3 spin-polarized fermions with linear forces in 2D

In the 2D continuum (ħ = 1), 3 spin-polarized fermions have H = Σ pᵢ²/2 + Σ rᵢⱼ, with 3 pairs. Bound the lowest energy E at zero total momentum.

Final and intermediate bounds are rounded outwards (lower ones down, upper ones up), with their coefficients rounded in the safe direction. Gaps come from the printed numbers.

1. Hall and Post's identity. At zero total momentum Σ pᵢ² = Σ (pᵢ − pⱼ)²/3, so H is 2/3 of a sum over pairs of h = −∇² + 3r/2. All 3 pairs are odd in r.

2. A Coulomb envelope. Positive powers of r are convex in 1/r, so they lie above their tangents, and −∇² − g/r ≥ −g²/(2ℓ + 1)² at angular momentum ℓ.
Touching at r = 1.44, h ≥ −∇² + 4.32 − 3.1104/r ≥ 4.32 − 3.1104²/9 ≥ 3.2450 for odd pairs.
So E ≥ 2·3.2450 = 6.49.

3. Local energies. If φu > 0 and Q = r(h − ε)(φu)/φ ≥ 0, then h ≥ ε at that angular momentum, by Barta's inequality. The polynomial u is the series solution of Q = 0, cut off and rounded down.
Odd pairs are lowest at ℓ = 1.
ε = 3.3, φ = r·exp(−1.2r): Q = −ru″ − (3 − 2.4r)u′ + (3.6 − 4.74r + 1.5r²)u.
Then u = 1 + 1.2r gives Q ≥ 2.46r − 4.19r² + 1.8r³ ≥ 0, as 4.19² ≤ 4·2.46·1.8.
ε = 3.54, φ = r·exp(−2r): Q = −ru″ − (3 − 4r)u′ + (6 − 7.54r + 1.5r²)u.
Then u = 1 + 2r + 1.55r² gives Q ≥ 0.06r + 8.12r² − 8.687r³ + 2.325r⁴ ≥ 0, as 8.687² ≤ 4·8.12·2.325.
ε = 3.66, φ = r·exp(−2.2r): Q = −ru″ − (3 − 4.4r)u′ + (6.6 − 8.5r + 1.5r²)u.
Then u = 1 + 2.2r + 1.96r² + 0.865r³ gives Q ≥ 0.02r + 0.009r² + 3.767r³ − 4.413r⁴ + 1.297r⁵ ≥ 0, as 4.413² ≤ 4·3.767·1.297.
ε = 3.741, φ = r·exp(−3r): Q = −ru″ − (3 − 6r)u′ + (9 − 12.741r + 1.5r²)u.
Then u = 1 + 3r + 4.032r² + 3.196r³ + 1.642r⁴ + 0.5575r⁵ + 0.1169r⁶ gives Q ≥ 0.003r + 0.009r² + 0.012288r³ + 0.001264r⁴ + 0.004578r⁵ + 0.62039r⁶ − 0.65318r⁷ + 0.17535r⁸ ≥ 0, as 0.65318² ≤ 4·0.62039·0.17535.
The first polynomial gives E ≥ 2·3.3 = 6.6, and the last E ≥ 2·3.741 = 7.482.

4. A trial state. Fill the unit oscillator's orbitals, labelled by right and left circular quanta: (0,0) (1,0) (0,1) for all spins parallel. The pair distribution follows from the form factors ⟨a|e^(ik·r)|b⟩, quoted without e^(−x/2), where x = k²/2. Each mode contributes the Laguerre polynomial Lₙ(y) on the diagonal, and the squared modulus (m!/n!)y^(n−m)[Lₘ^(n−m)(y)]² between m < n quanta, with y = x/2. The squared form factors between different orbitals are x/2 for (0,0)(1,0), (0,0)(0,1); x²/4 for (1,0)(0,1).
The diagonal form factors sum to 3 − x, whose square is 9 − 6x + x².
Exchange removes the sum of all squared moduli, 3 + x².
Halving the rest, Σ⟨e^(ik·rᵢⱼ)⟩ = (3 − 3x)e^(−x). By Fourier transformation, xʲe^(−x) adds to ⟨rˢ⟩ the Gaussian's value times (−s/2)(1 − s/2)…(j − 1 − s/2).
In Σ⟨rᵢⱼ⟩ the powers of x count as 1, −1/2 times √(π/2), which gives (3 + 3/2)·√(π/2) ≤ 5.6400.
No particle can lose a quantum, so the centre of mass is in its ground state, and the relative motion has the oscillator energy 2 + 2 = 4, half of it kinetic.

5. The upper bound. Stretching that state by t gives ⟨H⟩ ≤ 2/t² + 5.64t. At t = 0.9, E ≤ 7.546.

Result: 7.482 ≤ E ≤ 7.546. Relative to the trial state's kinetic energy, 2/0.9² ≈ 2.47, the gaps are 42.8% (Coulomb envelope), 38.3% (first polynomial) and 2.6% (last polynomial). The pair's numerical solution, which guided each ε, would give 7.527 (uncertified).

Second case. 3 fermions (2 up, 1 down) have H = Σ pᵢ²/2 + Σ rᵢⱼ, with 3 pairs.

1. Hall and Post's identity. At zero total momentum Σ pᵢ² = Σ (pᵢ − pⱼ)²/3, so H is 2/3 of a sum over pairs of h = −∇² + 3r/2. Total spin at least 1/2 makes at least 3·3·1/8 + 3/8 = 3/2 of the 3 pairs triplets on average, and those are odd in r. Odd levels lie higher, so that least number is the worst case.

2. A Coulomb envelope.
Touching at r = 0.7, h ≥ −∇² + 2.1 − 0.735/r ≥ 2.1 − 0.735²/1 ≥ 1.5597 for even pairs.
Touching at r = 1.44, h ≥ −∇² + 4.32 − 3.1104/r ≥ 4.32 − 3.1104²/9 ≥ 3.2450 for odd pairs.
So E ≥ 1.5597 + 3.2450 ≥ 4.804.

3. Local energies.
Even pairs are lowest at ℓ = 0.
ε = 1.97, φ = exp(−1.3r): Q = −ru″ − (1 − 2.6r)u′ + (1.3 − 3.66r + 1.5r²)u.
Then u = 1 + 1.3r gives Q ≥ 1.41r − 3.26r² + 1.95r³ ≥ 0, as 3.26² ≤ 4·1.41·1.95.
ε = 2.15, φ = exp(−1.8r): Q = −ru″ − (1 − 3.6r)u′ + (1.8 − 5.39r + 1.5r²)u.
Then u = 1 + 1.8r + 1.08r² gives Q ≥ 0.01r + 1.518r² − 3.122r³ + 1.62r⁴ ≥ 0, as 3.122² ≤ 4·1.518·1.62.
ε = 2.22, φ = exp(−2.2r): Q = −ru″ − (1 − 4.4r)u′ + (2.2 − 7.06r + 1.5r²)u.
Then u = 1 + 2.2r + 1.865r² + 0.7203r³ gives Q ≥ 0.0003r² + 1.2257r³ − 2.2879r⁴ + 1.0804r⁵ ≥ 0, as 2.2879² ≤ 4·1.2257·1.0804.
Odd pairs are lowest at ℓ = 1.
ε = 3.3, φ = r·exp(−1.2r): Q = −ru″ − (3 − 2.4r)u′ + (3.6 − 4.74r + 1.5r²)u.
Then u = 1 + 1.2r gives Q ≥ 2.46r − 4.19r² + 1.8r³ ≥ 0, as 4.19² ≤ 4·2.46·1.8.
ε = 3.54, φ = r·exp(−2r): Q = −ru″ − (3 − 4r)u′ + (6 − 7.54r + 1.5r²)u.
Then u = 1 + 2r + 1.55r² gives Q ≥ 0.06r + 8.12r² − 8.687r³ + 2.325r⁴ ≥ 0, as 8.687² ≤ 4·8.12·2.325.
ε = 3.66, φ = r·exp(−2.2r): Q = −ru″ − (3 − 4.4r)u′ + (6.6 − 8.5r + 1.5r²)u.
Then u = 1 + 2.2r + 1.96r² + 0.865r³ gives Q ≥ 0.02r + 0.009r² + 3.767r³ − 4.413r⁴ + 1.297r⁵ ≥ 0, as 4.413² ≤ 4·3.767·1.297.
The first polynomials give E ≥ 1.97 + 3.3 = 5.27, and the last E ≥ 2.22 + 3.66 = 5.88.

4. A trial state. Fill the unit oscillator's orbitals, labelled by right and left circular quanta: (0,0) (1,0) for spin up; (0,0) for spin down. The squared form factors between different orbitals are x/2 for (0,0)(1,0).
The diagonal form factors sum to 3 − x/2, whose square is 9 − 3x + x²/4.
Exchange removes the sum of all squared moduli, 2 + x²/4 (spin up) and 1 (spin down).
Halving the rest, Σ⟨e^(ik·rᵢⱼ)⟩ = (3 − 3x/2)e^(−x).
In Σ⟨rᵢⱼ⟩ the powers of x count as 1, −1/2 times √(π/2), which gives (3 + 3/4)·√(π/2) ≤ 4.7000.
No particle can lose a quantum, so the centre of mass is in its ground state, and the relative motion has the oscillator energy 1 + 2 = 3, half of it kinetic.

5. The upper bound. Stretching that state by t gives ⟨H⟩ ≤ 3/(2t²) + 4.7t. At t = 0.86, E ≤ 6.071.

Result: 5.88 ≤ E ≤ 6.071. Relative to the trial state's kinetic energy, (3/2)/0.86² ≈ 2.03, the gaps are 62.4% (Coulomb envelope), 39.5% (first polynomial) and 9.4% (last polynomial). The pair's numerical solution would give 6.040 (uncertified).

Third case. 3 bosons have H = Σ pᵢ²/2 + Σ rᵢⱼ, with 3 pairs.

1. Hall and Post's identity. At zero total momentum Σ pᵢ² = Σ (pᵢ − pⱼ)²/3, so H is 2/3 of a sum over pairs of h = −∇² + 3r/2.

2. A Coulomb envelope.
Touching at r = 0.7, h ≥ −∇² + 2.1 − 0.735/r ≥ 2.1 − 0.735²/1 ≥ 1.5597.
So E ≥ 2·1.5597 ≥ 3.119.

3. Local energies.
ε = 1.97, φ = exp(−1.3r): Q = −ru″ − (1 − 2.6r)u′ + (1.3 − 3.66r + 1.5r²)u.
Then u = 1 + 1.3r gives Q ≥ 1.41r − 3.26r² + 1.95r³ ≥ 0, as 3.26² ≤ 4·1.41·1.95.
ε = 2.15, φ = exp(−1.8r): Q = −ru″ − (1 − 3.6r)u′ + (1.8 − 5.39r + 1.5r²)u.
Then u = 1 + 1.8r + 1.08r² gives Q ≥ 0.01r + 1.518r² − 3.122r³ + 1.62r⁴ ≥ 0, as 3.122² ≤ 4·1.518·1.62.
ε = 2.22, φ = exp(−2.2r): Q = −ru″ − (1 − 4.4r)u′ + (2.2 − 7.06r + 1.5r²)u.
Then u = 1 + 2.2r + 1.865r² + 0.7203r³ gives Q ≥ 0.0003r² + 1.2257r³ − 2.2879r⁴ + 1.0804r⁵ ≥ 0, as 2.2879² ≤ 4·1.2257·1.0804.
ε = 2.246, φ = exp(−2.6r): Q = −ru″ − (1 − 5.2r)u′ + (2.6 − 9.006r + 1.5r²)u.
Then u = 1 + 2.6r + 2.818r² + 1.635r³ + 0.5173r⁴ gives Q ≥ 0.002r + 0.0034r² + 0.001292r³ + 1.6070r⁴ − 2.2064r⁵ + 0.77595r⁶ ≥ 0, as 2.2064² ≤ 4·1.6070·0.77595.
The first polynomial gives E ≥ 2·1.97 = 3.94, and the last E ≥ 2·2.246 = 4.492.

4. A trial state. With all 3 in exp(−r²/2), the relative motion has the oscillator energy 2, half of it kinetic, and Σ⟨rᵢⱼ⟩ = 3·√(π/2) ≤ 3.7600.

5. The upper bound. Stretching that state by t gives ⟨H⟩ ≤ 1/t² + 3.76t. At t = 0.8, E ≤ 4.571.

Result: 4.492 ≤ E ≤ 4.571. Relative to the trial state's kinetic energy, 1/0.8² ≈ 1.56, the gaps are 93.1% (Coulomb envelope), 40.4% (first polynomial) and 5.1% (last polynomial). The pair's numerical solution would give 4.553 (uncertified).